# A lower bound from local energies: 5 electrons in 4 orbitals of the radical [NH]CC=O

The radical C₂H₄NO (SMILES [NH]CC=O, with its heavy atoms numbered from the left). Bond lengths in Å: C2–H6 1.09. We keep 5 electrons in 4 atom-centred combinations of ROHF/6-31G* orbitals of the doublet, and freeze the other 26. They are 1 = sp(C2→H6), 2 = s(H6), 3 = sp(N), 4 = p(N). Only the Coulomb integrals (pp|qq) and the larger exchange integrals (pq|pq) are kept, and the mean field of the others is included in h. Off-diagonal elements of h that are smaller than 30 millihartree are dropped.

H = Σ h_pq E_pq + ½ Σ (pq|rs) (E_pq E_rs − δ_qr E_ps), where E_pq = a†_p↑ a_q↑ + a†_p↓ a_q↓. It is defined by these rounded integrals, in units of 10 millihartree, with h_pq = h_qp and (pq|rs) = (qp|rs) = (rs|pq). Any others are zero.
h11 = −194, h22 = −159, h33 = −246, h44 = −219, h12 = −40, h13 = −7
(11|11) = 81, (11|22) = 50, (11|33) = 30, (11|44) = 33, (22|22) = 81, (22|33) = 24, (22|44) = 24, (33|33) = 76, (33|44) = 60, (44|44) = 64
(34|34) = 7

Proved bounds are rounded outwards, and the gaps between them come from the printed numbers. Means, estimates and other approximate numbers below are rounded one at a time, so a list of them can miss its exact total in the last digit, and one that shows as zero may just be small. The bounds and gains that are used to compare choices come from unrounded coefficients, so a proof with rounded ones can differ from them. Choices that are combined are tuned again together, so their gains do not simply add.

The aim is to bound the lowest energy E with three up and two down electrons from below, using only a guess at the sizes of the ground state's amplitudes.

## A trial state

For an upper bound use a Gutzwiller state ψ. Start from the determinant with these molecular orbitals, given as unnormalized combinations of orbitals 1 to 4:
two electrons in each of (1, 1, 0, 0) and (1, −1, 20, 0)
one up electron in (0, 0, 0, 1)
Expand it in occupations of the original orbitals, and multiply each term by g_p for every doubly occupied p, with g = (0.95, 0.7, 0.95, 0.95).
Let z1 be the number of electrons in orbital 1 minus one, m1 its up electrons minus its down electrons, and so on. Summing exactly over the determinants of ψ gives, after rounding,
⟨z⟩ ≈ (0.13, −0.12, 0.99, 0.00)
⟨z²⟩ ≈ (0.41, 0.41, 0.99, 0.00)
The off-diagonal elements of h contribute −78.70 to its energy and the rest of H −648.47, both rounded up, so E ≤ −727.17.

## One square for each pair of determinants

Choose any positive number u_I for each determinant I. If H connects I and J by the element t, take the vector v = u_J |I⟩ ± u_I |J⟩, with the sign of t. The nonnegative operator |t| v v†/(u_I u_J) has that same element, and has |t| u_J/u_I and |t| u_I/u_J on its diagonal. Subtracting one of these for every such pair leaves a diagonal operator, with the values
e_I = H_II − Σ_J |H_IJ| u_J/u_I, summed over J ≠ I.
So E is at least the lowest of these local energies, which is Barta's inequality. The off-diagonal elements of H are the h_pq, for an electron that moves between p and q, and the exchange integrals (pq|pq), for two opposite spins that change places or a pair that moves. Measure the local energies from −660, the lowest H_II, and write a determinant by what each orbital holds.

Taking every u = 1 gives Gershgorin's bound.

The lowest local energies are those of these determinants, and of any with the same sum:
|↑↓2↑⟩: 0 − 2·40 − 7 = −87
|202↑⟩: 17 − 2·40 = −63
|↓↑↑2⟩: 18 − 2·40 − 2·7 = −76
So E ≥ −660 − 87 = −747. The mean local energy, weighted by u², is about 2.00.
That mean is the energy of u itself when the signs are ignored, so no choice of u can give a bound above it.

## Improving the guess

Raising u for a determinant raises its own local energy and lowers its neighbours'. So u should grow where the local energy is lowest. Take u to be a product of factors g^f, like a Jastrow factor, where each f is a simple function of the occupations. These are the families to try:
- each orbital's charge: z1, z2, z3, z4
- Gutzwiller factors: z1², z2², z3², z4²
- each orbital's spin: m1, m2, m3, m4
- spins across the strong hops: m1 m2
- charges across the strong hops: z1 z2
- both ends of a strong hop charged: z1² z2²
- other pairs of charges: z1 z3, z1 z4, z2 z3, z3 z4
- other coupled spins: m1 m3, m3 m4
A family is promising if it accounts for much of the variation in the local energy. So each round shows the share of its variance, weighted by u², that a least-squares fit gains from the family. But the bound depends only on the lowest local energies, so a family helps only if it tells those determinants from their neighbours. The last column is the lowest local energy with that family added, when all the g are tuned to make it highest (computed, not proved). We take the best by that column, for up to four rounds. After each choice we tune the g with a preference for values near 1, round them, and then adjust them in steps of 0.01 to raise the bound. That preference, as well as the rounding, can leave the bound below the value in the table.

## Round 1

| family | share of the variance | lowest local energy |
| --- | --- | --- |
| each orbital's charge | 64% | −82.7 |
| Gutzwiller factors | 19% | −73.2 |
| each orbital's spin | 1% | −87.0 |
| spins across the strong hops | 15% | −75.4 |
| charges across the strong hops | 48% | −75.9 |
| both ends of a strong hop charged | 6% | −75.9 |
| other pairs of charges | 42% | −87.0 |
| other coupled spins | 0% | −87.0 |

Take Gutzwiller factors. Tuning, rounding and adjusting the g gives
u = 0.67^(z1²) · 1.32^(z2²) · 2^(z3²)

The lowest local energies are those of these determinants, and of any with the same sum, where the ratios are shown rounded:
|↑↓2↑⟩: 0 − 80·0.8844 − 7·0.3350 ≈ −73.10
|202↑⟩: 17 − 80·1.1307 ≈ −73.46
|20↑2⟩: 38 − 80·1.1307 − 7·2.9851 ≈ −73.35
So E ≥ −660 − 73.46 = −733.46. The mean local energy, weighted by u², is about 7.56.

## Round 2

| family | share of the variance | lowest local energy |
| --- | --- | --- |
| each orbital's charge | 45% | −68.9 |
| each orbital's spin | 5% | −72.9 |
| spins across the strong hops | 6% | −72.5 |
| charges across the strong hops | 56% | −72.4 |
| both ends of a strong hop charged | 1% | −72.3 |
| other pairs of charges | 43% | −67.6 |
| other coupled spins | 0% | −73.2 |

Take other pairs of charges. Tuning, rounding and adjusting the g gives
u = 0.73^(z1²) · 1.14^(z2²) · 4.74^(z3²) · 2.51^(z1 z3) · 1.1^(z1 z4) · 2.22^(z2 z3) · 1.01^(z3 z4)

The lowest local energies are those of these determinants, and of any with the same sum, where the ratios are shown rounded:
|↓↑↑2⟩: 18 − 40·0.915 − 40·0.757 − 7·1.501 − 7·1.266 ≈ −68.25
|20↑2⟩: 38 − 80·1.0924 − 7·2.6855 ≈ −68.19
|022↑⟩: 45 − 80·1.3586 − 14·0.3268 ≈ −68.26
So E ≥ −660 − 68.27 = −728.27. The mean local energy, weighted by u², is about −0.90.

## Round 3

| family | share of the variance | lowest local energy |
| --- | --- | --- |
| each orbital's charge | 6% | −67.4 |
| each orbital's spin | 11% | −67.5 |
| spins across the strong hops | 11% | −67.3 |
| charges across the strong hops | 6% | −67.4 |
| both ends of a strong hop charged | 1% | −67.3 |
| other coupled spins | 0% | −67.5 |

Take both ends of a strong hop charged. Tuning, rounding and adjusting the g gives
u = 0.48^(z1²) · 0.69^(z2²) · 4.36^(z3²) · 1.54^(z1 z3) · 1.09^(z1 z4) · 1.35^(z2 z3) · 2.51^(z1² z2²)

The lowest local energies are those of these determinants, and of any with the same sum, where the ratios are shown rounded:
|↑↓2↑⟩: 0 − 40·0.9483 − 40·0.7287 − 7·0.1101 ≈ −67.85
|↓↑↑2⟩: 18 − 40·0.9061 − 40·0.7627 − 7·1.4813 − 7·1.2468 ≈ −67.85
|022↑⟩: 45 − 80·1.3722 − 14·0.2172 ≈ −67.82
So E ≥ −660 − 67.86 = −727.86. The mean local energy, weighted by u², is about −23.63.

## Round 4

| family | share of the variance | lowest local energy |
| --- | --- | --- |
| each orbital's charge | 22% | −67.3 |
| each orbital's spin | 14% | −67.3 |
| spins across the strong hops | 14% | −67.3 |
| charges across the strong hops | 22% | −67.3 |
| other coupled spins | 0% | −67.3 |

None of these beats the previous table's best by more than 2 millihartree, so stop.

## Where the slack is

The bound is about 0.69 below the upper bound. In ψ the squares account for 0.31 of that, and local energies above the lowest for 0.37. Rounding accounts for the remaining 0.01. A perfect u would give about −727.26 (computed, not proved), which is the lowest energy if every off-diagonal element of H is made negative. That is E itself, to these digits, so the fermions' signs cost nothing here.

## Result

So −727.86 ≤ E ≤ −727.17 is proved for this Hamiltonian. The window is 0.69 wide (about 6.9 millihartree). Diagonalizing in floating point gives E ≈ −727.26, which isn't part of the proof.

# The same method for one N–H σ bond and one N–N π bond of trans-diazene

trans-diazene (H₂N₂, SMILES [H]/N=N/[H], with its heavy atoms numbered from the left). Bond lengths in Å: N2–N3 1.23; N3–H4 1.04. We keep 4 electrons in 4 atom-centred combinations of RHF/6-31G* orbitals, and freeze the other 12. They are 1 = p(N2), 2 = p(N3), 3 = sp(N3→H4), 4 = s(H4). Only the Coulomb integrals (pp|qq) and the larger exchange integrals (pq|pq) are kept, and the mean field of the others is included in h.

H = Σ h_pq E_pq + ½ Σ (pq|rs) (E_pq E_rs − δ_qr E_ps), where E_pq = a†_p↑ a_q↑ + a†_p↓ a_q↓. It is defined by these rounded integrals, in units of 5 millihartree, with h_pq = h_qp and (pq|rs) = (qp|rs) = (rs|pq). Any others are zero.
h11 = −309, h22 = −407, h33 = −465, h44 = −318, h12 = −34, h34 = −84
(11|11) = 144, (11|22) = 76, (11|33) = 72, (11|44) = 53, (22|22) = 144, (22|33) = 142, (22|44) = 80, (33|33) = 190, (33|44) = 105, (44|44) = 157
(23|23) = 14

The aim is to bound the lowest energy E with two up and two down electrons from below, using only a guess at the sizes of the ground state's amplitudes.

## A trial state

For an upper bound use a Gutzwiller state ψ. Start from the determinant with these molecular orbitals, given as unnormalized combinations of orbitals 1 to 4:
two electrons in each of (1, 1, 0, 0) and (0, 0, 4, 3)
Expand it in occupations of the original orbitals, and multiply each term by g_p for every doubly occupied p, with g = (0.6, 0.6, 0.8, 0.85).
Summing exactly over the determinants of ψ gives, after rounding,
⟨z⟩ ≈ (0.00, 0.00, 0.21, −0.21)
⟨z²⟩ ≈ (0.26, 0.26, 0.44, 0.44)
The off-diagonal elements of h contribute −221.56 to its energy and the rest of H −941.81, both rounded up, so E ≤ −1163.37.

## One square for each pair of determinants

The off-diagonal elements of H are the h_pq, for an electron that moves between p and q, and the exchange integrals (pq|pq), for two opposite spins that change places or a pair that moves. Measure the local energies from −985, the lowest H_II, and write a determinant by what each orbital holds.

Taking every u = 1 gives Gershgorin's bound.

The lowest local energies are those of these determinants, and of any with the same sum:
|↑↓↓↑⟩: 0 − 2·84 − 2·34 = −236
|↑↓↑↓⟩: 14 − 2·84 − 2·34 − 14 = −236
|↑↓20⟩: 19 − 2·84 − 2·34 = −217
So E ≥ −985 − 236 = −1221. The mean local energy, weighted by u², is about −83.47.

## Improving the guess

Take u to be a product of factors g^f, like a Jastrow factor, where each f is a simple function of the occupations. These are the families to try:
- each orbital's charge: z1, z2, z3, z4
- Gutzwiller factors: z1², z2², z3², z4²
- spins across the strong hops: m1 m2, m3 m4
- charges across the strong hops: z1 z2, z3 z4
- both ends of a strong hop charged: z1² z2², z3² z4²
- other pairs of charges: z1 z3, z1 z4, z2 z3, z2 z4
- other coupled spins: m2 m3
The last column is the lowest local energy with that family added, when all the g are tuned to make it highest (computed, not proved).

## Round 1

| family | share of the variance | lowest local energy |
| --- | --- | --- |
| each orbital's charge | 12% | −236.0 |
| Gutzwiller factors | 20% | −215.0 |
| spins across the strong hops | 47% | −215.0 |
| charges across the strong hops | 28% | −217.8 |
| both ends of a strong hop charged | 1% | −215.0 |
| other pairs of charges | 62% | −236.0 |
| other coupled spins | 5% | −236.0 |

Take spins across the strong hops. Tuning, rounding and adjusting the g gives
u = 0.82^(m1 m2) · 0.95^(m3 m4)

The lowest local energies are those of these determinants, and of any with the same sum, where the ratios are shown rounded:
|↑↓↓↑⟩: 0 − 168·0.95 − 68·0.82 ≈ −215.36
|↑↓20⟩: 19 − 168·1.0526 − 68·0.8200 ≈ −213.60
|2020⟩: 59 − 168·1.05263 − 68·1.21951 − 14·1.00000 ≈ −214.77
So E ≥ −985 − 215.36 = −1200.36. The mean local energy, weighted by u², is about −98.53.

## Round 2

| family | share of the variance | lowest local energy |
| --- | --- | --- |
| each orbital's charge | 12% | −197.4 |
| Gutzwiller factors | 5% | −215.0 |
| charges across the strong hops | 24% | −210.3 |
| both ends of a strong hop charged | 0% | −215.0 |
| other pairs of charges | 39% | −201.4 |
| other coupled spins | 0% | −213.6 |

Take each orbital's charge. Tuning, rounding and adjusting the g gives
u = 0.76^(m1 m2) · 0.85^(m3 m4) · 1.06^(z1) · 0.96^(z2) · 1.08^(z3) · 0.9^(z4)

The lowest local energies are those of these determinants, and of any with the same sum, where the ratios are shown rounded:
|↑↓20⟩: 19 − 168·0.9804 − 34·0.8392 − 34·0.6883 ≈ −197.64
|2020⟩: 59 − 168·0.9804 − 68·1.1917 − 14·0.7901 ≈ −197.80
|0202⟩: 156 − 168·1.41176 − 68·1.45285 − 14·1.26563 ≈ −197.69
So E ≥ −985 − 197.81 = −1182.81. The mean local energy, weighted by u², is about −114.07.

## Round 3

| family | share of the variance | lowest local energy |
| --- | --- | --- |
| Gutzwiller factors | 3% | −197.4 |
| charges across the strong hops | 35% | −193.4 |
| both ends of a strong hop charged | 1% | −197.4 |
| other pairs of charges | 46% | −183.0 |
| other coupled spins | 0% | −195.1 |

Take other pairs of charges. Tuning, rounding and adjusting the g gives
u = 0.63^(m1 m2) · 0.81^(m3 m4) · 0.99^(z1) · 1.01^(z2) · 1.13^(z3) · 0.87^(z4) · 1.58^(z1 z3) · 1.49^(z1 z4) · 1.49^(z2 z3) · 1.58^(z2 z4)

The lowest local energies are those of these determinants, and of any with the same sum, where the ratios are shown rounded:
|↑↓↓↑⟩: 0 − 84·1.0521 − 84·0.6236 − 34·0.6427 − 34·0.6175 ≈ −183.61
|↑↓20⟩: 19 − 168·0.9505 − 34·0.6944 − 34·0.5716 ≈ −183.73
|0220⟩: 115 − 168·1.068802 − 68·1.749504 ≈ −183.53
So E ≥ −985 − 183.73 = −1168.73. The mean local energy, weighted by u², is about −157.17.

## Round 4

| family | share of the variance | lowest local energy |
| --- | --- | --- |
| Gutzwiller factors | 8% | −183.0 |
| charges across the strong hops | 8% | −183.0 |
| both ends of a strong hop charged | 8% | −183.0 |
| other coupled spins | 1% | −180.2 |

Take other coupled spins. Tuning, rounding and adjusting the g gives
u = 0.63^(m1 m2) · 0.82^(m3 m4) · 1.01^(z2) · 1.14^(z3) · 0.87^(z4) · 1.59^(z1 z3) · 1.5^(z1 z4) · 1.5^(z2 z3) · 1.59^(z2 z4) · 1.03^(m2 m3)

The lowest local energies are those of these determinants, and of any with the same sum, where the ratios are shown rounded:
|↑↓↑↓⟩: 14 − 84·1.1067 − 84·0.6446 − 34·0.6554 − 34·0.6425 − 14·0.2669 ≈ −180.97
|0220⟩: 115 − 168·1.04571 − 68·1.76583 ≈ −180.76
|0202⟩: 156 − 168·1.4222 − 68·1.3987 − 14·0.1993 ≈ −180.83
So E ≥ −985 − 180.98 = −1165.98. The mean local energy, weighted by u², is about −157.63.

## Where the slack is

The bound is about 2.61 below the upper bound. In ψ the squares account for 1.50 of that, and local energies above the lowest for 1.11. A perfect u would give about −1164.21 (computed, not proved), which is the lowest energy if every off-diagonal element of H is made negative. That is E itself, to these digits, so the fermions' signs cost nothing here.

## Result

So −1165.98 ≤ E ≤ −1163.37 is proved for this Hamiltonian. The window is 2.61 wide (about 13 millihartree). Diagonalizing in floating point gives E ≈ −1164.21, which isn't part of the proof.

# The same method for one N–H σ bond and one N–N π bond of trans-diazene with its N3–H4 bond stretched to 1.45 Å

trans-diazene (H₂N₂, SMILES [H]/N=N/[H], with its heavy atoms numbered from the left), with its N3–H4 bond stretched from 1.04 to 1.45 Å. Bond lengths in Å: N2–N3 1.23. We keep 4 electrons in 4 atom-centred combinations of RHF/6-31G* orbitals, and freeze the other 12. They are 1 = p(N2), 2 = p(N3), 3 = sp(N3→H4), 4 = s(H4). Only the Coulomb integrals (pp|qq) and the larger exchange integrals (pq|pq) are kept, and the mean field of the others is included in h.

H = Σ h_pq E_pq + ½ Σ (pq|rs) (E_pq E_rs − δ_qr E_ps), where E_pq = a†_p↑ a_q↑ + a†_p↓ a_q↓. It is defined by these rounded integrals, in units of 5 millihartree, with h_pq = h_qp and (pq|rs) = (qp|rs) = (rs|pq). Any others are zero.
h11 = −307, h22 = −384, h33 = −406, h44 = −286, h12 = −33, h34 = −42
(11|11) = 144, (11|22) = 76, (11|33) = 73, (11|44) = 48, (22|22) = 145, (22|33) = 134, (22|44) = 65, (33|33) = 162, (33|44) = 79, (44|44) = 140
(23|23) = 10

The aim is to bound the lowest energy E with two up and two down electrons from below, using only a guess at the sizes of the ground state's amplitudes.

## A trial state

For an upper bound use a Gutzwiller state ψ. Start from the determinant with these molecular orbitals, given as unnormalized combinations of orbitals 1 to 4:
two electrons in each of (1, 1, 0, 0) and (0, 0, 20, 17)
Expand it in occupations of the original orbitals, and multiply each term by g_p for every doubly occupied p, with g = (0.6, 0.6, 0.65, 0.65).
Summing exactly over the determinants of ψ gives, after rounding,
⟨z⟩ ≈ (0.00, 0.00, 0.10, −0.10)
⟨z²⟩ ≈ (0.26, 0.26, 0.31, 0.31)
The off-diagonal elements of h contribute −134.805 to its energy and the rest of H −874.628, both rounded up, so E ≤ −1009.43.

## One square for each pair of determinants

The off-diagonal elements of H are the h_pq, for an electron that moves between p and q, and the exchange integrals (pq|pq), for two opposite spins that change places or a pair that moves. Measure the local energies from −918, the lowest H_II, and write a determinant by what each orbital holds.

Taking every u = 1 gives Gershgorin's bound.

The lowest local energies are those of these determinants, and of any with the same sum:
|↑↓↓↑⟩: 0 − 2·42 − 2·33 = −150
|↑↓↑↓⟩: 10 − 2·42 − 2·33 − 10 = −150
|↑↓20⟩: 57 − 2·42 − 2·33 = −93
So E ≥ −918 − 150 = −1068. The mean local energy, weighted by u², is about −29.19.

## Improving the guess

Take u to be a product of factors g^f, like a Jastrow factor, where each f is a simple function of the occupations. These are the families to try:
- each orbital's charge: z1, z2, z3, z4
- Gutzwiller factors: z1², z2², z3², z4²
- spins across the strong hops: m1 m2, m3 m4
- charges across the strong hops: z1 z2, z3 z4
- both ends of a strong hop charged: z1² z2², z3² z4²
- other pairs of charges: z1 z3, z1 z4, z2 z3, z2 z4
- other coupled spins: m2 m3
The last column is the lowest local energy with that family added, when all the g are tuned to make it highest (computed, not proved).

## Round 1

| family | share of the variance | lowest local energy |
| --- | --- | --- |
| each orbital's charge | 3% | −150.0 |
| Gutzwiller factors | 41% | −115.2 |
| spins across the strong hops | 45% | −115.2 |
| charges across the strong hops | 15% | −120.5 |
| both ends of a strong hop charged | 5% | −115.2 |
| other pairs of charges | 65% | −150.0 |
| other coupled spins | 4% | −150.0 |

Take Gutzwiller factors. Tuning, rounding and adjusting the g gives
u = 0.88^(z1²) · 0.88^(z2²) · 0.87^(z3²) · 0.88^(z4²)

The lowest local energies are those of these determinants, and of any with the same sum, where the ratios are shown rounded:
|↑↓↓↑⟩: 0 − 84·0.7656 − 66·0.7744 ≈ −115.42
|↑↓↑↓⟩: 10 − 84·0.7656 − 66·0.7744 − 10·1.0000 ≈ −115.42
|2020⟩: 90 − 84·1.3062 − 66·1.2913 − 10·1.0000 ≈ −114.95
So E ≥ −918 − 115.43 = −1033.43. The mean local energy, weighted by u², is about −38.88.

## Round 2

| family | share of the variance | lowest local energy |
| --- | --- | --- |
| each orbital's charge | 4% | −109.7 |
| spins across the strong hops | 37% | −115.2 |
| charges across the strong hops | 40% | −111.8 |
| both ends of a strong hop charged | 16% | −115.2 |
| other pairs of charges | 45% | −101.2 |
| other coupled spins | 7% | −115.2 |

Take other pairs of charges. Tuning, rounding and adjusting the g gives
u = 0.79^(z1²) · 0.79^(z2²) · 0.85^(z3²) · 0.85^(z4²) · 1.52^(z1 z3) · 1.4^(z1 z4) · 1.4^(z2 z3) · 1.52^(z2 z4)

The lowest local energies are those of these determinants, and of any with the same sum, where the ratios are shown rounded:
|↑↓↓↑⟩: 0 − 84·0.7225 − 66·0.6241 ≈ −101.88
|↑↓↑↓⟩: 10 − 84·0.7225 − 66·0.6241 − 10·1.0000 ≈ −101.88
|↑↓20⟩: 57 − 84·1.3841 − 33·0.7357 − 33·0.5294 ≈ −101.01
So E ≥ −918 − 101.89 = −1019.89. The mean local energy, weighted by u², is about −58.17.

## Round 3

| family | share of the variance | lowest local energy |
| --- | --- | --- |
| each orbital's charge | 5% | −95.8 |
| spins across the strong hops | 45% | −101.2 |
| charges across the strong hops | 0% | −101.2 |
| both ends of a strong hop charged | 1% | −101.2 |
| other coupled spins | 10% | −101.2 |

Take each orbital's charge. Tuning, rounding and adjusting the g gives
u = 0.78^(z1²) · 0.79^(z2²) · 0.81^(z3²) · 0.81^(z4²) · 1.52^(z1 z3) · 1.4^(z1 z4) · 1.4^(z2 z3) · 1.52^(z2 z4) · 0.99^(z1) · 0.99^(z2) · 1.09^(z3) · 0.94^(z4)

The lowest local energies are those of these determinants, and of any with the same sum, where the ratios are shown rounded:
|↑↓↓↑⟩: 0 − 66·0.616 − 42·0.761 − 42·0.566 ≈ −96.39
|↑↓↑↓⟩: 10 − 66·0.616 − 42·0.761 − 42·0.566 − 10·1.000 ≈ −96.39
|0202⟩: 123 − 84·1.49933 − 66·1.37673 − 10·0.22710 ≈ −96.08
So E ≥ −918 − 96.39 = −1014.39. The mean local energy, weighted by u², is about −59.31.

## Round 4

| family | share of the variance | lowest local energy |
| --- | --- | --- |
| spins across the strong hops | 45% | −95.8 |
| charges across the strong hops | 0% | −95.8 |
| both ends of a strong hop charged | 1% | −95.8 |
| other coupled spins | 10% | −95.8 |

None of these beats the previous table's best by more than 2 millihartree, so stop.

## Where the slack is

The bound is about 4.96 below the upper bound. In ψ the squares account for 3.17 of that, and local energies above the lowest for 1.79. A perfect u would give about −1010.37 (computed, not proved), which is the lowest energy if every off-diagonal element of H is made negative. That is E itself, to these digits, so the fermions' signs cost nothing here.

## Result

So −1014.39 ≤ E ≤ −1009.43 is proved for this Hamiltonian. The window is 4.96 wide (about 25 millihartree). Diagonalizing in floating point gives E ≈ −1010.37, which isn't part of the proof.

# The same method for one N–H σ bond and one N–N π bond of trans-diazene with its N3–H4 bond stretched to 2.60 Å

trans-diazene (H₂N₂, SMILES [H]/N=N/[H], with its heavy atoms numbered from the left), with its N3–H4 bond stretched from 1.04 to 2.60 Å. Bond lengths in Å: N2–N3 1.23. We keep 4 electrons in 4 atom-centred combinations of RHF/6-31G* orbitals, and freeze the other 12. They are 1 = pz(N2), 2 = pz(N3), 3 = p(N3→H4), 4 = s(H4). Only the Coulomb integrals (pp|qq) and the larger exchange integrals (pq|pq) are kept, and the mean field of the others is included in h.

H = Σ h_pq E_pq + ½ Σ (pq|rs) (E_pq E_rs − δ_qr E_ps), where E_pq = a†_p↑ a_q↑ + a†_p↓ a_q↓. It is defined by these rounded integrals, in units of 5 millihartree, with h_pq = h_qp and (pq|rs) = (qp|rs) = (rs|pq). Any others are zero.
h11 = −308, h22 = −348, h33 = −334, h44 = −218, h12 = −33, h34 = −12
(11|11) = 145, (11|22) = 76, (11|33) = 76, (11|44) = 39, (22|22) = 147, (22|33) = 125, (22|44) = 43, (33|33) = 132, (33|44) = 46, (44|44) = 113
(23|23) = 7

The aim is to bound the lowest energy E with two up and two down electrons from below, using only a guess at the sizes of the ground state's amplitudes.

## A trial state

For an upper bound use a Gutzwiller state ψ. Start from the determinant with these molecular orbitals, given as unnormalized combinations of orbitals 1 to 4:
two electrons in each of (10, 9, 0, 0) and (0, 0, 9, 10)
Expand it in occupations of the original orbitals, and multiply each term by g_p for every doubly occupied p, with g = (0.6, 0.6, 0.3, 0.3).
Summing exactly over the determinants of ψ gives, after rounding,
⟨z⟩ ≈ (0.06, −0.06, −0.02, 0.02)
⟨z²⟩ ≈ (0.27, 0.27, 0.08, 0.08)
The off-diagonal elements of h contribute −71.475 to its energy and the rest of H −781.926, both rounded up, so E ≤ −853.40.

## One square for each pair of determinants

The off-diagonal elements of H are the h_pq, for an electron that moves between p and q, and the exchange integrals (pq|pq), for two opposite spins that change places or a pair that moves. Measure the local energies from −810, the lowest H_II, and write a determinant by what each orbital holds.

Taking every u = 1 gives Gershgorin's bound.

The lowest local energies are those of these determinants, and of any with the same sum:
|↑↓↓↑⟩: 0 − 2·33 − 2·12 = −90
|↑↓↑↓⟩: 7 − 2·33 − 2·12 − 7 = −90
|↑20↓⟩: 12 − 33 − 12 − 7 = −40
So E ≥ −810 − 90 = −900. The mean local energy, weighted by u², is about 8.31.

## Improving the guess

Take u to be a product of factors g^f, like a Jastrow factor, where each f is a simple function of the occupations. These are the families to try:
- each orbital's charge: z1, z2, z3, z4
- Gutzwiller factors: z1², z2², z3², z4²
- spins across the strong hops: m1 m2, m3 m4
- charges across the strong hops: z1 z2, z3 z4
- both ends of a strong hop charged: z1² z2², z3² z4²
- other pairs of charges: z1 z3, z1 z4, z2 z3, z2 z4
- other coupled spins: m2 m3
The last column is the lowest local energy with that family added, when all the g are tuned to make it highest (computed, not proved).

## Round 1

| family | share of the variance | lowest local energy |
| --- | --- | --- |
| each orbital's charge | 5% | −90.0 |
| Gutzwiller factors | 65% | −53.4 |
| spins across the strong hops | 30% | −54.5 |
| charges across the strong hops | 1% | −59.8 |
| both ends of a strong hop charged | 18% | −53.4 |
| other pairs of charges | 53% | −90.0 |
| other coupled spins | 2% | −90.0 |

Take Gutzwiller factors. Tuning, rounding and adjusting the g gives
u = 0.8^(z1²) · 0.79^(z2²) · 0.7^(z3²) · 0.7^(z4²)

The lowest local energies are those of these determinants, and of any with the same sum, where the ratios are shown rounded:
|↑↓↓↑⟩: 0 − 66·0.632 − 24·0.490 ≈ −53.47
|↑↓↑↓⟩: 7 − 66·0.632 − 24·0.490 − 7·1.000 ≈ −53.47
|2020⟩: 107 − 66·1.5823 − 24·2.0408 − 7·1.0000 ≈ −53.41
So E ≥ −810 − 53.48 = −863.48. The mean local energy, weighted by u², is about −12.30.

## Round 2

| family | share of the variance | lowest local energy |
| --- | --- | --- |
| each orbital's charge | 5% | −52.9 |
| spins across the strong hops | 24% | −53.4 |
| charges across the strong hops | 21% | −52.2 |
| both ends of a strong hop charged | 13% | −53.4 |
| other pairs of charges | 28% | −49.1 |
| other coupled spins | 4% | −53.4 |

Take other pairs of charges. Tuning, rounding and adjusting the g gives
u = 0.8^(z1²) · 0.79^(z2²) · 0.56^(z3²) · 0.56^(z4²) · 1.09^(z1 z3) · 0.99^(z1 z4) · 0.99^(z2 z3) · 1.09^(z2 z4)

The lowest local energies are those of these determinants, and of any with the same sum, where the ratios are shown rounded:
|↑↓↓↑⟩: 0 − 66·0.6320 − 24·0.3136 ≈ −49.24
|↑↓↑↓⟩: 7 − 66·0.6320 − 24·0.3136 − 7·1.0000 ≈ −49.24
|20↑↓⟩: 63 − 66·1.5823 − 12·0.3802 − 12·0.2587 ≈ −49.10
So E ≥ −810 − 49.24 = −859.24. The mean local energy, weighted by u², is about −19.46.

## Round 3

| family | share of the variance | lowest local energy |
| --- | --- | --- |
| each orbital's charge | 5% | −46.5 |
| spins across the strong hops | 24% | −49.1 |
| charges across the strong hops | 0% | −49.1 |
| both ends of a strong hop charged | 2% | −49.1 |
| other coupled spins | 6% | −49.1 |

Take each orbital's charge. Tuning, rounding and adjusting the g gives
u = 0.77^(z1²) · 0.77^(z2²) · 0.56^(z3²) · 0.56^(z4²) · 1.21^(z1 z3) · 1.08^(z1 z4) · 1.08^(z2 z3) · 1.21^(z2 z4) · 1.2^(z1) · 1.1^(z2) · 0.85^(z3) · 0.9^(z4)

The lowest local energies are those of these determinants, and of any with the same sum, where the ratios are shown rounded:
|↑↓↓↑⟩: 0 − 33·0.6468 − 33·0.5435 − 12·0.3320 − 12·0.2962 ≈ −46.82
|↑↓↑↓⟩: 7 − 33·0.6468 − 33·0.5435 − 7·1.0000 − 12·0.3320 − 12·0.2962 ≈ −46.82
|2002⟩: 172 − 66·1.9407 − 24·3.7803 ≈ −46.81
So E ≥ −810 − 46.82 = −856.82. The mean local energy, weighted by u², is about −22.04.

## Round 4

| family | share of the variance | lowest local energy |
| --- | --- | --- |
| spins across the strong hops | 28% | −46.5 |
| charges across the strong hops | 0% | −46.5 |
| both ends of a strong hop charged | 2% | −46.5 |
| other coupled spins | 6% | −46.5 |

None of these beats the previous table's best by more than 2 millihartree, so stop.

## Where the slack is

The bound is about 3.42 below the upper bound. In ψ the squares account for 2.66 of that, and local energies above the lowest for 0.76. A perfect u would give about −854.08 (computed, not proved), which is the lowest energy if every off-diagonal element of H is made negative. That is E itself, to these digits, so the fermions' signs cost nothing here.

## Result

So −856.82 ≤ E ≤ −853.40 is proved for this Hamiltonian. The window is 3.42 wide (about 17 millihartree). Diagonalizing in floating point gives E ≈ −854.08, which isn't part of the proof.